Sharing out the kinetic energy in H₁₄¹³⁺ as a 14-gon

Nuclei 1–14, each of charge 1, are fixed in order around a regular 14-gon of side 0.5 about the origin of the xy plane, with 1 on the x axis. An electron in ℝ³, at distances r₁, …, r₁₄ from them, has H = −½Δ − 1/r₁ − … − 1/r₁₄ in atomic units. How well do fragments of fewer than 14 nuclei bound its ground energy E from below?

Bounds are rounded outwards (lower ones down, upper ones up), and distances before "or more" down. Gaps, and the percentages of them closed, come from the printed bounds.

The point group D₁₄h makes all 14 sites equivalent. The distances are
site | to 1–14
1 | 0.5 (×2), 0.975 (×2), 1.40 (×2), 1.76 (×2), 2.02 (×2), 2.19 (×2), 2.25

If H is an average of Hamiltonians with charges on fewer sites, E is at least the average of their ground energies, since H's ground state is a trial state for each of these fragments. If each fragment's weight is shared among its images under D₁₄h, it's enough to match the total charge 14 on {1–14}. Single atoms do best with charge 14 each, which gives E ≥ −98. For more sites, a search with linear programs picks weights, and charges in steps of 1. Beyond pairs it skips some sets of sites, favouring the most spread out. Pairs are certified in spheroidal coordinates, larger fragments by Birman–Schwinger.

With nearest-neighbour pairs:
−½Δ − 7/r₁ − 7/r₂ (sites 0.5 apart) ≥ −41.49, weight 1
Its images average to H, so E ≥ −41.49.

With all pairs:
−½Δ − 7/r₁ − 7/r₈ (sites 2.25 apart) ≥ −27.62, weight 1
Its images average to H, so E ≥ −27.62.

With triples:
−½Δ − 4/r₁ − 4/r₅ − 4/r₁₀ (sites 1.76, 2.02, 2.02 apart) ≥ −12.46, weight 1/3
−½Δ − 5/r₁ − 5/r₅ − 5/r₁₀ ≥ −18.07, weight 2/3
The charges add up: (1/3)(12) + (2/3)(15) = 14 on {1–14}. So E ≥ −(1/3)(12.46) − (2/3)(18.07) ≥ −16.20.

With quadruples:
−½Δ − 3/r₁ − 3/r₄ − 3/r₈ − 3/r₁₁ (sites 1.40, 2.25, 1.76, 1.76, 2.25, 1.40 apart) ≥ −10.37, weight 1/2
−½Δ − 4/r₁ − 4/r₄ − 4/r₈ − 4/r₁₁ ≥ −15.41, weight 1/2
The charges add up: (1/2)(12) + (1/2)(16) = 14 on {1–14}. So E ≥ −(1/2)(10.37) − (1/2)(15.41) ≥ −12.89.

With quintuples:
−½Δ − 2/r₁ − 3/r₃ − 3/r₆ − 3/r₉ − 3/r₁₂ (sites 0.974 or more apart) ≥ −12.15, weight 1
Its images average to H, so E ≥ −12.15.

With sextuples:
−½Δ − 2/r₁ − 2/r₃ − 2/r₅ − 2/r₈ − 2/r₁₀ − 2/r₁₂ (sites 0.974 or more apart) ≥ −9.79, weight 2/3
−½Δ − 3/r₁ − 3/r₃ − 3/r₅ − 3/r₈ − 3/r₁₀ − 3/r₁₂ ≥ −15.98, weight 1/3
The charges add up: (2/3)(12) + (1/3)(18) = 14 on {1–14}. So E ≥ −(2/3)(9.79) − (1/3)(15.98) ≥ −11.86.

All 14 nuclei together, with 20 Sturmian shells each, give −11.4128 ≤ E ≤ −11.4103 in 4.3 s. Gaps are measured from −11.4103.
fragments | site sets tried | lower | gap/(−E) | previous gap closed | added time
atoms | 1 | −98 | 759% | – | –
nearest-neighbour pairs | 1 | −41.49 | 264% | 65% | 80 ms
all pairs | 7 | −27.62 | 142% | 46% | 0.5 s
triples | 4 | −16.20 | 42% | 70% | 10 s
quadruples | 4 | −12.89 | 13% | 69% | 13 s
quintuples | 4 | −12.15 | 6.5% | 50% | 10 s
sextuples | 4 | −11.86 | 3.9% | 39% | 15 s

By weight, the chosen pairs are 2.25 apart, against 1.53 over all 91 pairs. Searching again without one pair and its equivalents takes −27.62 to −27.70 for {1,8}. The pair bound lets each fragment choose its own state, with these uncertified moments:
state | ⟨−½Δ⟩ | ⟨1/r⟩ at 1–14
{1,8}, charges 7, 7 | 24.5 | 3.72
all 14 | 1.8 | 0.942
On average they pay 24.5 of kinetic energy for 52.1 of attraction, where the real state pays 1.8 for 13.2.

The nuclei repel by at least 76.74, so the −41.49 from nearest-neighbour pairs, unlike the atoms' bound, puts this geometry above −0.5, the energy of hydrogen and 13 distant bare nuclei.